A conformal image of the disc, of degree 7

The region is the image of |z| < 1 under f = z + z²/2 + z³/3 + 3z⁴/16 + z⁵/10 + z⁶/24 + z⁷/28. Bound the lowest eigenvalue λ of the continuum −∇² with a hard wall.

Bounds are rounded outwards (lower ones down, upper ones up). Gaps and percentages come from the printed bounds.

Here f′ = 1 + z + z² + 3z³/4 + z⁴/2 + z⁵/4 + z⁶/4. As (1 − z)f′ = 1 − z³/4 − z⁴/4 − z⁵/4 − z⁷/4 has a positive real part, f is close-to-convex and so one-to-one (Kaplan). Pulled back to the disc, with z = r exp(iθ), the problem is −∇²ψ = λ|f′|²ψ. The area is π(1 + 1/2 + 1/3 + 9/64 + 1/20 + 1/96 + 1/112) ≤ 2.04331π, so with j = 2.4048255…, Faber–Krahn gives λ ≥ j²/2.04331 ≥ 2.830. The trial state 1 − r² gives λ ≤ 1/(1/6 + 1/24 + 1/60 + 3/640 + 1/840 + 1/5376 + 1/8064) ≤ 4.326. The torsion function solves −∇²w₁ = |f′|² term by term:

source | term of w₁ | ∫source×w₁/π
1 | (1 − r²)/4 | 101/512
r² | (1 − r⁴)/16 | 0.069734
r⁴ | (1 − r⁶)/36 | 0.036162
9r⁶/16 | 9(1 − r⁸)/1024 | 0.012513
r⁸/4 | (1 − r¹⁰)/400 | 0.003776
r¹⁰/16 | (1 − r¹²)/2304 | 0.000684
r¹²/16 | (1 − r¹⁴)/3136 | 0.000518
2r × cos θ | (r − r³)/4 × cos θ | 0.076023
2r³ × cos θ | (r − r⁵)/12 × cos θ | 0.039538
3r⁵/2 × cos θ | (r − r⁷)/32 × cos θ | 0.018274
3r⁷/4 × cos θ | 3(r − r⁹)/320 × cos θ | 0.006211
r⁹/4 × cos θ | (r − r¹¹)/480 × cos θ | 0.001501
r¹¹/8 × cos θ | (r − r¹³)/1344 × cos θ | 0.000569
2r² × cos 2θ | (r² − r⁴)/6 × cos 2θ | 0.024033
3r⁴/2 × cos 2θ | 3(r² − r⁶)/64 × cos 2θ | 0.011071
r⁶ × cos 2θ | (r² − r⁸)/60 × cos 2θ | 0.005005
3r⁸/8 × cos 2θ | (r² − r¹⁰)/256 × cos 2θ | 0.001358
r¹⁰/4 × cos 2θ | (r² − r¹²)/560 × cos 2θ | 0.000686
3r³/2 × cos 3θ | 3(r³ − r⁵)/32 × cos 3θ | 0.005950
r⁵ × cos 3θ | (r³ − r⁷)/40 × cos 3θ | 0.002686
r⁷/2 × cos 3θ | (r³ − r⁹)/144 × cos 3θ | 0.000971
3r⁹/8 × cos 3θ | 3(r³ − r¹¹)/896 × cos 3θ | 0.000551
r⁴ × cos 4θ | (r⁴ − r⁶)/20 × cos 4θ | 13/9600
r⁶/2 × cos 4θ | (r⁴ − r⁸)/96 × cos 4θ | 0.000489
r⁸/2 × cos 4θ | (r⁴ − r¹⁰)/168 × cos 4θ | 0.000370
r⁵/2 × cos 5θ | (r⁵ − r⁷)/48 × cos 5θ | 1/4608
r⁷/2 × cos 5θ | (r⁵ − r⁹)/112 × cos 5θ | 0.000164
r⁶/2 × cos 6θ | (r⁶ − r⁸)/56 × cos 6θ | 0.000080

The last column adds up to m₁ ≤ 0.51776. The disc with the same torsional rigidity πm₁ has a lower level (Kohler-Jobin), so λ ≥ j²/√(8m₁) ≥ 2.8415. Iterate −∇²wₙ₊₁ = |f′|²wₙ exactly, with mₙ = ∫|f′|²wₙ/π and m₀ = area/π. Then wₙ has the energy m₂ₙ₋₁/m₂ₙ, an upper bound, and the variance m₂ₙ₋₂/m₂ₙ − (m₂ₙ₋₁/m₂ₙ)². From below, Payne–Rayner's (∫ψ)² ≥ (4π/λ)∫ψ² gives λ²ⁿ⁺¹ ≥ 4/m₂ₙ, and Temple can use λ₂ ≥ 5.66, twice Faber–Krahn's bound (Krahn–Szegő).

n | m₂ₙ₋₁ | m₂ₙ | variance | Payne–Rayner | Temple | upper | Temple's gap/upper | time so far
1 | 0.517754 | 0.175269 | 2.932 | 2.8365 | 1.870 | 2.9541 | 37% | 5 ms
2 | 0.0612073 | 0.0214824 | 0.041 | 2.8444 | 2.834 | 2.8492 | 0.53% | 30 ms
3 | 0.00754669 | 0.00265157 | 0.0014 | 2.8449 | 2.84563 | 2.84613 | 0.018% | 0.1 s

The best mixtures of the first two, three and four iterates put λ in [2.8396, 2.8465], [2.845996, 2.846013] and [2.846012, 2.846013]. Against the last upper bound, Faber–Krahn is 0.56% too low, and Kohler-Jobin 0.16%.